Quantum Max Cut on a graph with 6 vertices and 10 edges, with weights

On 6 qubits, hᵢⱼ = (1 − SWAPᵢⱼ)/2 projects on a singlet. Bound the top eigenvalue λ of Σ w hᵢⱼ over the 10 edges:
w = 2 on 1–3, 1–5, 2–3, 2–5, 3–4, 3–6, 4–5, 5–6
w = 1 on 1–2, 4–6

Bounds are rounded outwards (lower ones down, upper ones up). Percentages come from the printed bounds, and the share of λ that the matching achieves is rounded down.

Any state's score bounds λ from below. A maximum cut, {1,2,4,6} | {3,5}, misses 1–2, 4–6, and scores 16/2 as a product state. Singlets on the matching 1–2, 3–6, 4–5 leave 1/4 on the other edges, and score 5 + 13/4 = 8.25.

From above, a star of d edges has Σh ≤ (d+1)/2, so the positive parts of 2⟨h⟩ − 1 form a fractional matching. Its dual, yᵢ + yⱼ ≥ w with y = 3/2 on {3,5} and 1/2 on {1,2,4,6}, gives λ ≤ (18 + 5)/2 = 11.5.

Squares of Hermitian operators are nonnegative, and expand by h² = h and {hᵢⱼ, hᵢₖ} = (hᵢⱼ + hᵢₖ − hⱼₖ)/2. Images are under the 16 symmetries generated by (4 6), (3 5), (1 2) and (1 4)(2 6).
  (7 − 3(h₁₃ + h₂₃ + h₃₄ + h₃₆))² = 49 − 19.5(h₁₃ + h₂₃ + h₃₄ + h₃₆) − 4.5(h₁₂ + h₁₄ + h₁₆ + h₂₄ + h₂₆ + h₄₆), weight 12, 2 images
  (3 − 2(h₁₂ + h₁₃ + h₂₃))² = 9 − 6(h₁₂ + h₁₃ + h₂₃), weight 1, 4 images
The weighted sum is ≥ 0, with constant 2×12×49 + 4×9 = 1212. Dropping non-edges, each coefficient of −h should reach 120w:
  1–2, 4–6: 2×12×4.5 + 2×6 = 120
  8 edges like 1–3: 12×19.5 + 6 = 240
So λ ≤ 1212/120 = 10.1.

Diagonalization certifies 9.99999 ≤ λ ≤ 10.00001. Measured from the lower end, the stars are 15% off and these squares 1.0%. At level k of a hierarchy, a semidefinite program finds the best sum of squares of degree-k polynomials in Paulis or swaps:
  Pauli level 1 (4 moments): λ ≤ 15.0001, 50% off
  swap level 1 (12 moments): λ ≤ 10.00001, <0.001% off
  Pauli level 2 (12 moments): λ ≤ 10.00001, <0.001% off
  swap level 2 (16 moments): λ ≤ 10.00001, <0.001% off

Total spin 3 scores 0. For each lower total spin S, the top eigenvalue, and its bound from swap level 1 with ⟨hS²⟩ = S(S+1)⟨h⟩ imposed:
  S = 2, irrep [5,1], dimension 6 − 1 = 5: 6; bound 6.001
  S = 1, irrep [4,2], dimension 15 − 6 = 9: 10; bound 10.001
  S = 0, irrep [3,3], dimension 20 − 15 = 5: 9; bound 9.001
Only S = 1 has a bound reaching λ.

By the printed squares alone, the matching achieves 8.25/10.1 ≥ 81.6% of λ.